The hyperfine ground state of a quantum dot with 112 nuclei

A spin 1/2, S₁, has H = Σ A S₁·I (model values, MHz) with 1 × ²⁷Al (I = 5/2, A = 60), 1 × ⁷⁵As (I = 3/2, A = 50), 12 × ⁷⁵As (I = 3/2, A = 40), 24 × ⁷⁵As (I = 3/2, A = 5), 24 × ⁷⁵As (I = 3/2, A = 4) and 50 × ⁷⁵As (I = 3/2, A = 2). Bound the lowest energy E₀.

Bounds are rounded outwards (lower ones down, upper ones up), term by term in the sums for δ. Errors come from the printed bounds.

E₀ is at least the sum of the minima of H's parts, and for spins a ≤ b a dot product lies between −a(b+1) and ab. Nucleus by nucleus, E₀ ≥ −60×(1/2)×(5/2 + 1) − 50×(1/2)×(3/2 + 1) − 12×40×(1/2)×(3/2 + 1) − 24×5×(1/2)×(3/2 + 1) − 24×4×(1/2)×(3/2 + 1) − 50×2×(1/2)×(3/2 + 1) = −1162.5.

Call the groups' total spins S₂ to S₇. A star of bonds has no sign problem, so by Perron–Frobenius the ground state has each at its largest size, K = 5/2 for S₂, 3/2 for S₃, 12×3/2 = 18 for S₄, 24×3/2 = 36 for S₅, 24×3/2 = 36 for S₆ and 50×3/2 = 75 for S₇. Lieb–Mattis gives its total spin, S = |5/2 + 3/2 + 18 + 36 + 36 + 75 − 1/2| = 337/2. The collinear state gives E₀ ≤ −(1/2)×(60×5/2 + 50×3/2 + 40×18 + 5×36 + 4×36 + 2×75) = −709.5, and group by group E₀ ≥ −60×(1/2)×(5/2 + 1) − 50×(1/2)×(3/2 + 1) − 40×(1/2)×(18 + 1) − 5×(1/2)×(36 + 1) − 4×(1/2)×(36 + 1) − 2×(1/2)×(75 + 1) = −790.

Slice the couplings into nested layers, each with one coupling to a sum of spins S(…):
  10 S₁·S₂ ≥ −10×(1/2)×(5/2 + 1) = −17.5
  10 S₁·S(2,3) ≥ −10×(1/2)×(4 + 1) = −25
  35 S₁·S(2,3,4) ≥ −35×(1/2)×(22 + 1) = −402.5
  S₁·S(2,3,4,5) ≥ −1×(1/2)×(58 + 1) = −29.5
  2 S₁·S(2…6) ≥ −2×(1/2)×(94 + 1) = −95
  2 S₁·S(2…7) ≥ −2×(1/2)×(169 + 1) = −170
So E₀ ≥ −739.5.

For spin 1/2 and A > 0 the ground state has every group up and the central spin down, mixed with single flip-flops. Its energy is −ΣAK/2 − δ, where the secular equation reads δ = Σ A²K/(2ΣAK + 2δ − A). Here 2ΣAK = 2838 and A²K = 60²×5/2 = 9000, 50²×3/2 = 3750, 40²×18 = 28800, 5²×36 = 900, 4²×36 = 576, 2²×75 = 300. The right side falls with δ, so upper and lower bounds alternate, starting from half the largest A:
  δ ≤ 30 gives δ ≥ 9000/2838 + 3750/2848 + 28800/2858 + 900/2893 + 576/2894 + 300/2896 ≥ 3.17 + 1.31 + 10.07 + 0.31 + 0.19 + 0.1 = 15.15
  δ ≥ 15.15 gives δ ≤ 9000/2808.3 + 3750/2818.3 + 28800/2828.3 + 900/2863.3 + 576/2864.3 + 300/2866.3 ≤ 3.21 + 1.34 + 10.19 + 0.32 + 0.21 + 0.11 = 15.38
  δ ≤ 15.38 gives δ ≥ 9000/2808.76 + 3750/2818.76 + 28800/2828.76 + 900/2863.76 + 576/2864.76 + 300/2866.76 ≥ 3.204 + 1.33 + 10.181 + 0.314 + 0.201 + 0.104 = 15.334
  δ ≥ 15.334 gives δ ≤ 9000/2808.668 + 3750/2818.668 + 28800/2828.668 + 900/2863.668 + 576/2864.668 + 300/2866.668 ≤ 3.205 + 1.331 + 10.182 + 0.315 + 0.202 + 0.105 = 15.34
So E₀ ≥ −(2838/4 + 15.34) = −724.84, and E₀ ≤ −724.834.

From above, couple spins of sizes a and b to c (a ⊗ b → c), step by step. In a coupled state Sᵢ acts as gᵢS(X) (projection theorem), with g = 1 at first. Joining X to Y adds the energy G times the product S(X)·S(Y), where G = Σ A gᵢgⱼ over the bonds between them:
  Align S(2,3,4) to 22: g = 3/44 for spin 3/2, 5/44 for spin 5/2 and 9/11 for spin 18.
  Align S(5,6,7) to 147: g = 12/49 for spin 36 and 25/49 for spin 75.
  S₁ with S(2,3,4), 1/2 ⊗ 22 → 43/2: product (483.75 − 0.75 − 506)/2 = −11.5, G = 60×(5/44) + 50×(3/44) + 40×(9/11) = 945/22, energy −21735/44; g scales by (0.75 − 11.5)/483.75 = −1/45 and 46/45.
  S(1,2,3,4) with S(5,6,7), 43/2 ⊗ 147 → 337/2: product (28560.75 − 483.75 − 21756)/2 = 3160.5, G = 5×(−1/45)×(12/49) + 4×(−1/45)×(12/49) + 2×(−1/45)×(25/49) = −158/2205, energy −3397/15.
So E₀ ≤ −21735/44 − 3397/15 < −720.44, with S = 337/2.

Diagonalizing 7 states certifies −724.8363 ≤ E₀ ≤ −724.8362 MHz. Measured from the upper end, and relative to the 15.3362 that it gains below the collinear state, the errors are 2854% for nuclei, 425% for groups, 95.6% for layers, 0.025% for δ's lower bound on E₀ and 29% for the coupled state. At total Sᶻ = 337/2, ⟨Sᶻ⟩ ≈ −0.489 for S₁, 2.498 for S₂, 1.499 for S₃, 17.993 for S₄, 36.000 for S₅, 36.000 for S₆ and 75.000 for S₇, which add up to it apart from rounding.